Error bounds on the C4–C5 π bond order in o-xylylene

o-Xylylene, C₈H₈, is the planar ring C(CH₂)–C(CH₂)–CH–CH–CH–CH, numbered 1 to 6 in that order, with C7 on C1 and C8 on C2. The ring atoms lie on a circle in the yz plane, with z pointing from its centre to the middle of C1–C2 and numbers increasing from +z towards +y, and outside bonds are radial (120° angles within substituents). Its bonds, and their symmetric copies, are C1–C2 = 1.52, C2–C3 = 1.46, C3–C4 = 1.36, C4–C5 = 1.45, C1–C7 = 1.36 and C–H = 1.09 Å. Ĥ is the Coulomb Hamiltonian of 8 π electrons (48 more are frozen) in 8 orbitals: π₁² π₂² π₃² π₄² of Hartree–Fock (RHF) in cc-pVDZ, and the 4 virtual π combinations closest to the STO-3G space. Its rounded integrals define a finite-basis problem, not the continuum one. Energies are in mEh, with totals counted from E(RHF) = −307.559 Eh. The Fock levels are π₁ −504 (18% each on C1 and C2), π₂ −387 (19% each on C3 and C6), π₃ −386 (21% each on C4 and C5), π₄ −261 (22% each on C7 and C8), π₅ 143 (21% each on C7 and C8), π₆ 299 (20% each on C3 and C6), π₇ 301 (21% each on C4 and C5) and π₈ 472 (19% each on C1 and C2). Percentages are uncertified weights of orbitals on atoms and, below, of vectors in excitations i → a of the RHF determinant (only the largest are listed).

ψ is the lowest of 900 ¹A₁ states (in C₂v), and A is the C4–C5 π bond order, ½(u†v + v†u) summed over spin, for their atomic p_x orbitals u and v. Operators are projected on these states. Atomic orbitals are the valence STO-3G functions, projected on the active orbitals and Löwdin-orthogonalized. Enclose ⟨A⟩ in ψ from the means E, a and standard deviations σ, Δ of Ĥ, A in trial states φ: configuration interaction truncated by excitation rank. A sharp floor under the second level may be used. Bounds are rounded outwards. Widths are taken from the printed bounds; other table entries, intermediate steps and diagnostics use unrounded values.

As an exception, ratios quoted in the text come from the printed numbers. Bounds on sin θ are rounded up, and the worst-case cos θ down.

The one-electron matrix of A has the rounded eigenvalues −0.5, 0 (×6), 0.5. Filling the unrounded ones from either end with 4 pairs gives A₋ = −1 ≤ A ≤ A₊ = 1. Shell by shell, RHF gives 2×0.1250 (π₁) − 2×0.0569 (π₂) + 2×0.2120 (π₃) − 2×0.1086 (π₄) ≈ 0.343. The determinant's Δ² = 2×0.152² (π₄ → π₇) + 2×0.150² (π₃ → π₅) + 2×0.115² (π₁ → π₅) + 2×0.115² (π₄ → π₈) + 2×0.110² (π₂ → π₇) + 2×0.109² (π₃ → π₆) + … ≈ 0.470², and its σ² = 271² is 8.6% π₃ π₄ → π₅ π₇, 7.2% π₂ π₄ → π₅ π₆ and 5.8% π₁ π₂ → π₅ π₇. The second ¹A₁ level (31% π₄² → π₅²), rounded down, is β = 146. A verified Cholesky factorization of Ĥ − β plus a rank-one term proves that only ψ lies below it (this step needs the whole matrix, and is not timed below).

Write ψ = φ cos θ + χ sin θ, with χ ⊥ φ. Any admixture of levels above β adds to the spread of φ's energy, so (Temple, Eckart) tan θ ≤ σ/(β − E), which for CISD is 110.5/(146 + 93.9): at worst, sin θ = 0.419 and cos θ = 0.9079. If B ⪰ 0 has mean b in φ, Cauchy–Schwarz gives ⟨B⟩ ≥ ⟨ψ|B|φ⟩²/b ≥ (b cos θ − Δ sin θ)²/b for a positive bracket (Weinhold). Here a = 0.326 and Δ = 0.5013. For B = A + 1 the bracket is 1.326×0.9079 − 0.5013×0.419 = 0.994, so ⟨A⟩ ≥ −1 + 0.994²/1.326 ≈ −0.26. For B = 1 − A the bracket is 0.674×0.9079 − 0.5013×0.419 = 0.402, so ⟨A⟩ ≤ 1 − 0.402²/0.674 ≈ 0.77.

The same steps for each trial state, with the milliseconds taken to find it, give:
φ | dimension | ms | E | σ | a | Δ | sin θ ≤ | lower | upper
RHF | 1 | <0.1 | 0.0 | 271 | 0.343 | 0.470 | 0.881 | −0.97 | A₊
CISD | 81 | 1 | −93.9 | 111 | 0.326 | 0.501 | 0.419 | −0.26 | 0.77
CISDT | 289 | 6 | −94.6 | 108 | 0.325 | 0.502 | 0.409 | −0.24 | 0.75
CISDTQ | 611 | 38 | −103.0 | 26.5 | 0.324 | 0.508 | 0.106 | 0.20 | 0.44
CISDTQ5 | 819 | 94 | −103.1 | 24.3 | 0.324 | 0.508 | 0.0972 | 0.21 | 0.43
CISDTQ56 | 891 | 110 | −103.4 | 3.16 | 0.323 | 0.509 | 0.0127 | 0.310 | 0.337

The RHF value, 0.3432, is first excluded by CISDTQ56, and that proves that correlation in this space lowers ⟨A⟩ by 0.006 to 0.034. The width at CISDTQ56 is 137% of 0.0197, the distance from RHF's 0.3432 to the uncertified true 0.3235.

Diagonalization (uncertified) gives E₀ = −103.38 and ⟨A⟩ = 0.3235, and locates the slack. For some of the trial states, the table compares the bound on sin θ that an exact E₀ would allow with the true value, and then shows what the error χ is made of and how much it changes ⟨A⟩:
φ | E − E₀ | Eckart's √((E − E₀)/(β − E₀)) | true sin θ | χ | unsigned cosine of χ and (A − a)φ | linear term, sin 2θ ⟨χ, Aφ⟩ | ⟨A⟩ − a
CISD | 9.5 | 0.20 | 0.095 | 74% quadruples | 0.023 | −0.0022 | −0.0029
CISDT | 8.7 | 0.19 | 0.089 | 84% quadruples | 0.0074 | −0.00066 | −0.0016
CISDTQ | 0.34 | 0.037 | 0.013 | 69% 6-fold excitations | 0.015 | −0.00020 | −0.00024
CISDTQ5 | 0.27 | 0.033 | 0.011 | 93% 6-fold excitations | 0.0089 | −0.00010 | −0.00015
CISDTQ56 | 0.0033 | 0.0037 | 0.0011 | 63% 8-fold excitations | 0.0038 | −4.1×10⁻⁶ | −4.5×10⁻⁶

At CISDT, the bound on sin θ is 4.6 times the truth: it allows for an error only 249 above E₀, while the root-mean-square excitation is 1210. For CISDT, (A − a)φ is 86% singles and χ mainly quadruples, and taking the two as parallel overstates the linear term 140-fold.

With CISDTQ56's sin θ ≤ 0.0127, the same quantity at some other places (* averaged over equivalent places) is bounded too:
place | range | RHF | a | Δ | lower | upper
C1–C2 | [−1, 1] | 0.258 | 0.253 | 0.508 | 0.239 | 0.266
C2–C3* | [−1, 1] | 0.335 | 0.323 | 0.370 | 0.313 | 0.333
C3–C4* | [−1, 1] | 0.891 | 0.831 | 0.310 | 0.823 | 0.839
C1–C7* | [−1, 1] | 0.904 | 0.837 | 0.309 | 0.828 | 0.845

This proves the order C1–C2 < {C4–C5, C2–C3} < {C3–C4, C1–C7}.